Temple and Schur bounds for Cu₂Ni₂ as a square

Sites 1, 3 are Cu²⁺ (s = 1/2); sites 2, 4 are Ni²⁺ (s = 1). H = Σ J Sᵢ·Sⱼ over 4 bonds (model values, cm⁻¹):
J = 60 on 1–2, 2–3, 3–4
J = 50 on 1–4
Bound E(S), the lowest energy of total spin S, and find the ground state's spin.

Bounds are rounded outwards (lower ones down, upper ones up), and the squared elements w and the terms of Schur's sum are rounded up. Errors and differences come from the printed numbers.

With S(…) summing spins, H is H₀ = 60 S(1,3)·S(2,4) plus V = −10 S₁·S₄. If S(1,3) and S(2,4) have spins a and b, H₀ has Kambe's levels ε = −30 a(a+1) − 30 b(b+1) + 30 S(S+1). Also −10 S₁·S₄ ≥ −10×(1/2)×1 = −5.

By Weyl, a sector's nth level is at least its nth ε − 5; ρ is this bound for n = 2. Its first Kambe state has ⟨H⟩ = η ≥ E, where each bond of V adds J × projection factors × the dot product of the groups it joins. V's squared elements w to other states follow from 6j symbols, and only nonzero ones are listed. Temple gives E ≥ η − Σw/(ρ − η) if η < ρ. The Schur complement gives E ≥ L if L < ρ and Σ w/(ε − 5 − L) ≤ η − L.

S = 1, 4 multiplets: (a, b) = (1, 2) at ε = −180, (1, 1) at −60, (0, 1) at 0, (1, 0) at 0.
  η = −180 − 10×(1/2)×(1/2)×(−3) = −172.5, and ρ = −65.
  To (1, 1) at −60: w = 10²×5/48 < 10.417
  To (0, 1) at 0: w = 10²×5/24 < 20.834
  Temple: E ≥ −172.5 − 31.251/107.5 ≥ −172.791.
  Schur: L = −172.721 works, as 10.417/107.721 + 20.834/167.721 ≤ 0.09671 + 0.12422 = 0.22093 ≤ 0.221.

S = 0, 2 multiplets: (a, b) = (1, 1) at ε = −120, (0, 0) at 0.
  η = −120 − 10×(1/2)×(1/2)×(−2) = −115, and ρ = −5.
  To (0, 0) at 0: w = 10²×1/2 = 50
  Temple: E ≥ −115 − 50/110 ≥ −115.455.
  Schur: L = −115.453 works, as 50/110.453 ≤ 0.4527 ≤ 0.453.

Diagonalization certifies −172.7165 ≤ E(1) ≤ −172.7164. Errors from that upper end, relative to η − E ≈ −172.5 + 172.7164 = 0.2164, with Schur and Ritz keeping the lowest Kambe states exactly:
  Weyl: ≥ −185 (5676%)
  Temple: ≥ −172.791 (34%)
  1 state: ≥ −172.721 (2.1%), ≤ −172.5 (100%)
  2 states: ≥ −172.7204 (1.8%), ≤ −172.590 (58%)

For other spins Weyl gives E(2) ≥ −65 from (1, 2), E(3) ≥ 115 from (1, 2). So S = 1 is lowest, by between −115.453 + 172.7164 = 57.2634 and −115 + 172.7165 = 57.7165 cm⁻¹.